Choosing moments to bound the energy of an eight-site piece of the triangular lattice in the extended Hubbard model

The sites, with one orbital each, lie on a triangular grid:

   1   2
 3   4   5   6
   7   8

The 13 nearest-neighbour bonds are 1–2, 3–4–5–6, 7–8, 1–3, 1–4, 2–4, 2–5, 3–7, 4–7, 4–8 and 5–8. The Hamiltonian is H = −t Σ hᵢⱼ + U Σ nᵢ↑nᵢ↓ + V Σ (nᵢ − 1)(nⱼ − 1), where hᵢⱼ = Σσ (c†ᵢσ cⱼσ + h.c.) hops along a bond. Here t = −1, U = 12 and V = 3 on the bonds, so energies are in units of |t|.

E₀ is the lowest energy of this finite lattice model with six electrons. Which of 10 families of constraints raise a lower bound on it most cheaply?

Bounds are rounded outwards (lower ones down, upper ones up), and in the table of candidates, shares between 1.5% and 2% are rounded down. Unless stated otherwise, gaps and percentages come from the printed numbers.

The one-electron levels are −2.106, −1.679, −1.237, −1, 0.048, 1, 1.295 and 3.679, so six free electrons close a shell below a gap of 0.237, at a total of −10.04. With the interaction, the best determinant found, with Sᶻ = 1, gives E₀ ≤ −4.457, and a Lanczos vector of spin 1 over 3136 determinants gives E₀ ≤ −5.488. Their difference, 1.031, serves as the correlation energy.

A ground state makes the matrix ⟨A†B⟩ positive semidefinite for A, B in any list of operators, and has ⟨A†(Σnᵢ − 6)⟩ = 0, so the least ⟨H⟩ under these conditions is a lower bound. The first list has 1, cᵢσ, nᵢ, nᵢ↑nᵢ↓, cᵢ↑cᵢ↓, the spins Sᵢ and their adjoints. Averaging over spin rotations and the symmetry (1↔7, 2↔8) leaves 136 unknown moments, and the bound is −11.701. No state has the optimal moments found. They make site 4 empty, single and double with probabilities p₀ = 0.010, p₁ = 0.990 and p₂ = 0.000, for which Cauchy–Schwarz limits √(⟨h₁₄⟩² + ⟨h₂₄⟩² + ⟨h₃₄⟩² + ⟨h₄₅⟩² + ⟨h₄₇⟩² + ⟨h₄₈⟩²) to √(8p₁)(√p₀ + √p₂) = 0.28, yet they have √(0.499² + 0.738² + 0.710² + 0.715² + 0.499² + 0.738²) = 1.61.

At site 1 the equations of motion are
  [c₁↑, H] = c₂↑ + c₃↑ + c₄↑ + 12n₁↓c₁↑ + φc₁↑,
  [n₁↓c₁↑, H] = 12n₁↓c₁↑ + φn₁↓c₁↑ + (n₁↓c₂↑ − S⁻₁c₂↓ + c†₂↓c₁↑c₁↓) + (n₁↓c₃↑ − S⁻₁c₃↓ + c†₃↓c₁↑c₁↓) + (n₁↓c₄↑ − S⁻₁c₄↓ + c†₄↓c₁↑c₁↓),
where φ = 3(n₂ − 1) + 3(n₃ − 1) + 3(n₄ − 1) is the potential of the other sites.
They suggest some of these 10 candidates, each taken together with adjoints, spin-rotated images and i ↔ j:
- Hubbard operators: nᵢ↓cᵢ↑ on the 8 sites
- bond hops: c†ᵢσ cⱼσ′ on the 13 bonds
- bond pairs: cᵢσ cⱼσ′ on the 13 bonds
- spin-dressed electrons: Sᶻᵢcⱼ↑ + S⁻ᵢcⱼ↓ on the 13 bonds
- charge-dressed electrons: nᵢcⱼ↑ on the 13 bonds
- spin-3/2 operators: S⁺ᵢcⱼ↓ on the 13 bonds
- spin twists: Sᵢ×Sⱼ on the 13 bonds
- distant spin dressings: Sᶻᵢcₖ↑ + S⁻ᵢcₖ↓ on the 12 pairs i, k two bonds apart
- distant pair dressings: c†ₖ↓cᵢ↑cᵢ↓ on the 12 pairs i, k two bonds apart
- three-site density matrices: ρ ⪰ 0 on the 24 connected triples

Each round tries every candidate left. The table gives the share of the remaining gap that it closes, and in brackets the moments that it adds. Of those that close at least 2% and a third of the round's largest share, the best per added moment is kept. A row ends when its family is kept. We stop after six rounds. Figures for sets whose bounds aren't printed use unrounded values.

candidate | round 1 | round 2 | round 3 | round 4 | round 5 | round 6
Hubbard operators | 27% (52)
bond hops | 56% (269) | 42% (253) | 10% (203) | 1.6% (162) | 4% (121)
bond pairs | 15% (144) | 1% (128) | 6% (107) | 0% (86) | 0.1% (57) | <0.1% (45)
spin-dressed electrons | 0% (258) | 21% (300) | 34% (461)
charge-dressed electrons | 27% (248) | 52% (290)
spin-3/2 operators | 0% (224) | 0% (208) | 0% (187) | <0.1% (75) | <0.1% (75) | <0.1% (75)
spin twists | 0% (43) | 0% (43) | 0% (43) | 0% (43) | <0.1% (22) | <0.1% (65)
distant spin dressings | 0% (224) | 5% (269) | 3% (499) | 7% (565) | 11% (545) | 10% (526)
distant pair dressings | 8% (204) | 4% (266) | 3% (496) | 5% (664) | 3% (592) | 3% (578)
three-site density matrices | 59% (962) | 58% (916) | 33% (761) | 27% (601)

round | added | moments | largest block | seconds for the kept set | E₀ ≥ | gap/correlation energy
1 | Hubbard operators | 188 | 12 | 0.04 | −10.017 | 439%
2 | charge-dressed electrons | 478 | 28 | 0.2 | −7.675 | 212%
3 | spin-dressed electrons | 939 | 44 | 0.9 | −6.933 | 140%
4 | three-site density matrices | 1540 | 44 | 2.5 | −6.542 | 102%
5 | bond hops | 1661 | 44 | 3.8 | −6.501 | 98%
6 | distant spin dressings | 2187 | 58 | 6.4 | −6.402 | 89%

The spin-dressed electrons work together with the Hubbard operators: they raise the bound by under 0.001 in round 1, but by 0.971 in round 2. Once the charge-dressed electrons are in, the gain from bond hops falls from 1.884 to 0.227. Leaving one family out of the final set multiplies its gap by 1.41 (Hubbard operators), 1.25 (charge-dressed electrons), 1.36 (spin-dressed electrons), 1.43 (three-site density matrices), 1.03 (bond hops) and 1.11 (distant spin dressings).

Here are some uncertified moments of the optima found, beside the symmetry-averaged trial state's. Spin correlations are left out where the energy needn't fix them yet.

moment | round 1 | round 2 | round 6 | trial state
⟨n₁⟩ | 0.673 | 0.683 | 0.731 | 0.741
⟨n₂⟩ | 0.785 | 0.767 | 0.724 | 0.702
⟨n₃⟩ | 0.791 | 0.769 | 0.734 | 0.735
⟨n₄⟩ | 0.921 | 0.935 | 0.948 | 0.880
⟨n₅⟩ | 0.758 | 0.750 | 0.805 | 0.824
⟨n₁↑n₁↓⟩ | 0.004 | 0.011 | 0.012 | 0.013
⟨n₂↑n₂↓⟩ | 0.011 | 0.010 | 0.010 | 0.008
⟨n₃↑n₃↓⟩ | 0.012 | 0.010 | 0.013 | 0.019
⟨n₄↑n₄↓⟩ | 0.027 | 0.044 | 0.091 | 0.027
⟨n₅↑n₅↓⟩ | 0.061 | 0.041 | 0.059 | 0.071
⟨h₁₂⟩ | −0.809 | −0.755 | −0.619 | −0.659
⟨h₁₃⟩ | −0.812 | −0.700 | −0.658 | −0.717
⟨h₁₄⟩ | −0.462 | −0.436 | −0.498 | −0.263
⟨h₂₄⟩ | −0.530 | −0.504 | −0.485 | −0.311
⟨h₂₅⟩ | −0.688 | −0.586 | −0.639 | −0.621
⟨S₁·S₂⟩ | – | – | −0.099 | −0.097
⟨S₁·S₃⟩ | – | – | −0.136 | −0.167
⟨S₁·S₄⟩ | – | – | −0.076 | 0.059
⟨S₂·S₄⟩ | – | – | −0.070 | 0.077

The mean occupations per one-electron orbital, each rounded on its own, are:

level | round 1 | round 2 | round 6 | trial state
−2.106 | 1.723 | 1.484 | 1.629 | 1.597
−1.679 | 1.364 | 1.314 | 1.364 | 1.179
−1.237 | 1.330 | 1.267 | 1.293 | 1.340
−1.000 | 1.117 | 1.151 | 0.978 | 0.962
0.048 | 0.440 | 0.550 | 0.311 | 0.353
1.000 | 0.001 | 0.089 | 0.175 | 0.254
1.295 | 0.017 | 0.116 | 0.161 | 0.207
3.679 | 0.007 | 0.029 | 0.089 | 0.107

With the multipliers checked in interval arithmetic, the families kept give −6.402 ≤ E₀ ≤ −5.488. For other values of V, here is the bracket with the first list and Hubbard operators, and the share of it that one more family closes.

V | 0 | 1.5 | 6 | 12
E₀ ≤ | −5.820 | −5.500 | −10.456 | −48.849
E₀ ≥ | −7.786 | −8.796 | −16.815 | −54.339
bond hops | 11% | 35% | 65% | 54%
bond pairs | 0% | 1% | 14% | 87%
spin-dressed electrons | 67% | 38% | 4% | 5%
charge-dressed electrons | 33% | 49% | 66% | 99.7%
spin-3/2 operators | 0% | 0% | 0% | 0%
spin twists | 0% | 0% | 0% | 0%
distant spin dressings | 16% | 9% | 1% | 1%
distant pair dressings | 1% | 5% | 14% | 41%
three-site density matrices | 48% | 61% | 60% | 99.8%